Sums of squares for the gap of a qutrit chain with a matrix-product ground state

On an infinite chain with the states |0⟩, |1⟩, |2⟩, Ω has amplitudes ⋯A(s₁)A(s₂)⋯, where
A(0) = [[0,0,2], [0,0,0], [0,0,0]]
A(1) = [[1,0,0], [0,1,0], [0,0,−1]]
A(2) = [[0,0,0], [1,0,0], [0,1,0]]
In H = Σhᵢ, each h = 3P₁ + P₂ + P₃ + P₄ + P₅ + P₆ + 3P₇ acts on 3 adjacent sites. The P's project on the spans of these orthogonal vectors (squared norms in brackets):
P₁: φ₁ = |000⟩ (1); φ₂ = |001⟩ (1); φ₃ = |002⟩ (1); φ₄ = |010⟩ (1); φ₅ = |020⟩ (1); φ₆ = |100⟩ (1); φ₇ = |200⟩ (1); φ₈ = |222⟩ (1)
P₂: φ₉ = |011⟩ + |101⟩ (2); φ₁₀ = |011⟩ − |101⟩ − 2|110⟩ (6)
P₃: φ₁₁ = |012⟩ + |021⟩ (2); φ₁₂ = |012⟩ − |021⟩ + 2|102⟩ (6)
P₄: φ₁₃ = |022⟩ − 2|111⟩ + |202⟩ − |220⟩ (7)
P₅: φ₁₄ = |112⟩ − |211⟩ (2)
P₆: φ₁₅ = |120⟩ + |201⟩ (2); φ₁₆ = |120⟩ − |201⟩ − 2|210⟩ (6)
P₇: φ₁₇ = |122⟩ + |212⟩ (2); φ₁₈ = |122⟩ − |212⟩ + 2|221⟩ (6)
Bound the bulk gap Δ.

All bounds are rounded outwards (lower ones down, upper ones up). The percentage width comes from the printed bounds.

The entries of A(s₁)A(s₂)A(s₃) give the 3-site states that occur in Ω:
(1,1): 2|022⟩ + |111⟩
(1,2): −2|012⟩ + 2|021⟩ + 2|102⟩
(1,3): 2|011⟩ − 2|101⟩ + 2|110⟩
(2,1): |112⟩ + |121⟩ + |211⟩
(2,2): |111⟩ + 2|202⟩
(2,3): 2|120⟩ − 2|201⟩ + 2|210⟩
(3,1): −|122⟩ + |212⟩ + |221⟩
(3,2): |112⟩ − |121⟩ + |211⟩
(3,3): −|111⟩ + 2|220⟩
They span 9 of 27 dimensions. Products of length 3 span all 3×3 matrices and 4 sites have exactly 9 zero-energy states. So on any longer stretch those differ only by their end indices, and Ω is the infinite chain's only one.

The transfer map E(X) = ΣA(s)XA(s)ᵀ is [[1,0,4], [1,1,0], [0,1,1]] on X₁₁,X₂₂,X₃₃, [[1,0], [1,−1]] on X₁₂,X₂₃ (likewise transposed) and −1 on X₁₃ (likewise transposed). From (x + 1)⁴(x − 1)²(x³ − 3x² + 3x − 5) = 0 its top eigenvalue is λ = 2.587, with left eigenvector L = diag(1, 1.587, 2.520) and right R = diag(1, 0.6300, 0.3969). The next in modulus is 1.39e^(±0.45πi), so the correlation length is 1.61.

Upper bound. Superpose, with phases zˣ = e^(ikx), the states in which site x has B in place of A, where B(0) = 4e₁₃, B(1) = e₁₁ − e₂₂, B(2) = −e₃₂ in matrix units eᵢⱼ. A term of H feels only the copies with B under it, and each φ with N ≠ 0 contributes (from unrounded λ, L and R, here and below):
φ | N = ⟨φ|BAA + zABA + z²AAB⟩ | weight × tr(N†LNR)/‖φ‖²
φ₉ | (2−4z)e₁₃ | 3.9685 − 3.1748 cos k
φ₁₀ | (2−8z²)e₁₃ | 4.4976 − 2.1165 cos 2k
φ₁₁ | −2ze₁₂ | 1.2599
φ₁₂ | (−4+10z)e₁₂ | 12.179 − 8.3995 cos k
φ₁₃ | (2−4z−2z²)e₁₁ + (2+6z)e₂₂ + (2−4z²)e₃₃ | 12.000 + 3.4286 cos k − 3.4286 cos 2k
φ₁₄ | (−1−2z−z²)e₂₁ + (1+z)e₃₂ | 6.3496 + 7.9370 cos k + 1.5874 cos 2k
φ₁₅ | (−2−4z+4z²)e₂₃ | 11.339 − 5.0397 cos k − 5.0397 cos 2k
φ₁₆ | (−2−4z²)e₂₃ | 2.0999 + 1.6799 cos 2k
φ₁₇ | −e₃₁ | 3.7798
φ₁₈ | (−1+2z+2z²)e₃₁ | 11.339 + 5.0397 cos k − 5.0397 cos 2k
The sum 68.81 − 0.2087 cos k − 12.36 cos 2k, over λ³tr(LR) = 51.97, is the energy per site: 1.562 at k = π/2. Less their component 0.205 along Ω, copies 0,1,2,3 sites apart overlap by 1.24, 0.0439, −0.484, −0.0899, and the Fourier sum of all overlaps is the squared norm per site, 2.527. So Δ ≤ 0.619. The single mode Σₓe^(ikx)(Oₓ − ⟨O⟩)Ω with O = |0⟩⟨0| and k = π/2 gives 0.865. Optimizing B on 1, 2, 3, 4 sites (18, 54, 162, 486 parameters, 1 s) gives Δ ≤ 0.586, 0.565, 0.528, 0.519 at k = 11π/24.

A short certificate, checked exactly, is M = 0.25{h₁,h₂} + 0.5{h₂,h₃} + 0.25{h₃,h₄} + 0.5{h₁,h₃} + 0.5{h₂,h₄} + {h₁,h₄} + ΣᵢΣ_P aᵢ(P) g(P) Pᵢ ≥ 0, where h = Σg(P) P:
P | g | a₁, a₂, a₃, a₄ | g − Σa
P₁ | 3 | 0.4, 1, 1, 0.46 | 0.14
P₂ | 1 | 0, 0.4, 0.4, 0.06 | 0.14
P₃ | 1 | 0.4, 0, 0.2, 0.26 | 0.14
P₄ | 1 | 0.14, 0.29, 0.29, 0.14 | 0.14
P₅ | 1 | 0.1, 0.3, 0.33, 0.13 | 0.14
P₆ | 1 | 0.2, 0.2, 0, 0.46 | 0.14
P₇ | 3 | 0.75, 0.7, 0.7, 0.71 | 0.14
The anticommutators have total weight 1 at each distance up to 3, as in H², and farther terms commute and have products ≥ 0. So the translates of M add up to at most H² − 0.14H, and Δ ≥ 0.14.

Lower bounds. Let εₘ be the least nonzero level of m consecutive terms with open ends. Terms more than 2 apart commute, so their products are ≥ 0, and ‖h‖ ≤ 3. Squaring the block and adding its translates, as Knabe did, then gives Δ ≥ (mεₘ − 2² × 3)/(m − 2), which no length below makes positive. More flexibly, a semidefinite program makes Σᵢⱼhᵢhⱼ/(m − |i − j|) − γΣhᵢ/m + Y⊗1 − 1⊗Y ≥ 0 on the block, where Y acts on the excited states of m − 1 terms, within each class of strings that they connect. Over all translates Y cancels and only distant products are missing, so H² ≥ γH and Δ ≥ γ.
m | largest matrix | εₘ ≥ | unknowns in Y | γ | seconds
3 | 31 | 0.3816 | 218 | fails (≈ −0.088) | 0.2
4 | 90 | 0.4334 | 2115 | 0.363 | 3
5 | 252 | 0.4261 | – | not run | 0.2

What mattered at m = 4. Each version of that inequality is limited by a worst block state (uncertified), whose products at distance 0, 1, … add up to about the best γ, in units of its energy.
version | % of its energy in the leading parts of h | products by distance | γ
Y = 0 | P₄: 61, P₅: 19, P₇: 18, P₁: 2, the rest: <1 | 1.395, −0.216, −1.331, 0.122 | none
no products beyond distance 2 | P₄: 58, P₅: 10, P₇: 9, P₃: 7, the rest: 16 | 1.225, −0.186, −0.851 | 0.188
full | P₄: 48, P₇: 12, P₅: 10, P₃: 10, the rest: 20 | 1.251, −0.121, −0.843, 0.077 | 0.363
The best trial state puts <1, 11, 16, 32, 9, 16, 16% of its energy in P₁, P₂, P₃, P₄, P₅, P₆, P₇.

So 0.363 ≤ Δ ≤ 0.519, a width of 30% of the upper bound. A ring of 9 sites has gap 0.540 (uncertified), but these bounds are for the infinite chain.